The head of the 1 ← 0 band of ⁸⁸Sr²⁸Si

For the ³Σ⁻ state of ⁸⁸Sr²⁸Si, with electron spin ignored, let ρ = r/(2.953 Å) > 0 be the scaled bond length and z = 1 − 1/ρ. At rotational quantum number J, in cm⁻¹,

H_J = 0.09109(−d²/dρ² + J(J + 1)/ρ²) + V, V = 134500z² − 168000z³ − 294000z⁴ − 323000z⁵ + 9500000z⁶.

The constant B = 0.09109 belongs to the reduced mass 21.223 u. V was fitted to B3LYP/def2-TZVPP energies from 2.65 to 3.42 Å (rms error 1 cm⁻¹ about its unrounded minimum) and made to keep a single well outside that range; the rounded numbers define H_J.

Its eigenvalues are E(v, J), v = 0, 1, …. The R branch has lines R(J) = E(1, J + 1) − E(0, J). Find a J at which they stop rising and turn back, and prove it. All claims are about this model, not about experiment.

Bounds, including derived ones, are rounded outwards (lower ones down, upper ones up). Widths come from the rounded bounds, not all of which are printed.

An uncertified grid solution has rotational constants B₀ = 0.0908354 and B₁ = 0.0903207. With m = J + 1 the lines are then near 219.05 + 0.1811561m − 0.0005147m², highest at J ≈ 175.0. The centrifugal term −4Dm³, with D = 0.09109²/134500 = 6.17×10⁻⁸, moves this to 157.0, and the grid's own lines peak at J = 149. A proof needs opposite signs for

R(149) − R(148) = E(1, 150) − E(1, 149) − E(0, 149) + E(0, 148),
R(150) − R(149) = E(1, 151) − E(1, 150) − E(0, 150) + E(0, 149).

Upper bounds alone decide neither. Sharp lower bounds up to v = 1 need a rough one on v = 2. Sturm's theorem gives V ≥ 98700(z + 0.003)² − 4 on z < 1. This Kratzer potential has the exact levels 98700·1.003²·(1 − g/n²) − 4, with g = 98700/0.09109 = 1083543.75 and n = v + ½ + √(g + (J + ½)²). Hence E(2, 148) ≥ 2437.6 (n = 1053.973251), E(2, 149) ≥ 2463.6 (n = 1054.114948), E(2, 150) ≥ 2489.8 (n = 1054.257576) and E(2, 151) ≥ 2516.1 (n = 1054.401135).

At J = 150, the 2 functions ρ^(1177.4 + k) exp(−1155ρ), k = 0, 1, have Ritz values θ = 2135.813, 2342.921, rounded up. The residuals (H − θᵢ)φᵢ of the Ritz vectors have the Gram matrix

G ≈ [14.49, −3.505; −3.505, 55.78].

The distances to 2489.8 are d = 354.0, 146.9. Lehmann's lower bounds are the eigenvalues of the matrix form of Temple's formula,

θᵢδᵢⱼ − Gᵢⱼ/√(dᵢdⱼ) ≈ [2135.772, 0.015; 0.015, 2342.541],

namely E(0, 150) ≥ 2135.772 and E(1, 150) ≥ 2342.540.

The table's first two rows take their upper bounds from ρ^1177.4 to ρ^1178.4, times exp(−1155ρ), and each later row adds one power at either end. Widths of enclosures are relative to 2B = 0.18218, the spacing of lines near the band's origin. Bounds that are not printed are kept to 7 decimals. Lehmann's times leave out optimizing the Kratzer potential and the exponents.

lower bounds | width of E(0, 150) | width of E(1, 150) | R(149) − R(148) | R(150) − R(149) | time
Kratzer | 7850% | 20300% | [−52, 52] | [−52, 52] | 200 ms
Lehmann, 2 functions | 23% | 209% | [−0.44, 0.43] | [−0.43, 0.44] | 20 ms
Lehmann, 4 functions | 0.065% | 205% | [−0.38, 0.38] | [−0.38, 0.38] | 20 ms
Lehmann, 6 functions | 0.011% | 0.18% | [0.00058, 0.00131] | [−0.00087, −0.00016] | 30 ms
Lehmann, 8 functions | 5.5×10⁻⁵% | 0.011% | [0.000921, 0.000958] | [−0.000540, −0.000498] | 30 ms
Lehmann, 10 functions | 5.5×10⁻⁵% | 0.00011% | [0.0009397, 0.0009403] | [−0.0005182, −0.0005176] | 40 ms

Both signs are first decided with 6 functions. The last row gives

J | E(0, J) | E(1, J + 1) | R(J)
148 | [2083.1410317, 2083.1410318] | [2316.5868898, 2316.5868900] | [233.4458580, 233.4458583]
149 | [2109.3830127, 2109.3830128] | [2342.8298108, 2342.8298110] | [233.4467980, 233.4467983]
150 | [2135.7897998, 2135.7897999] | [2369.2360800, 2369.2360802] | [233.4462801, 233.4462804]

So the R branch of ⁸⁸Sr²⁸Si turns back at J = 149, about 14.4 cm⁻¹ above the band's origin. The rigid estimate 175.0 is 26 lines too late, and the corrected one, 157.0, is 8 lines too late.

Gaps and ratios use the printed bounds unless stated. Intermediate decimals and uncertified values are each rounded from full precision.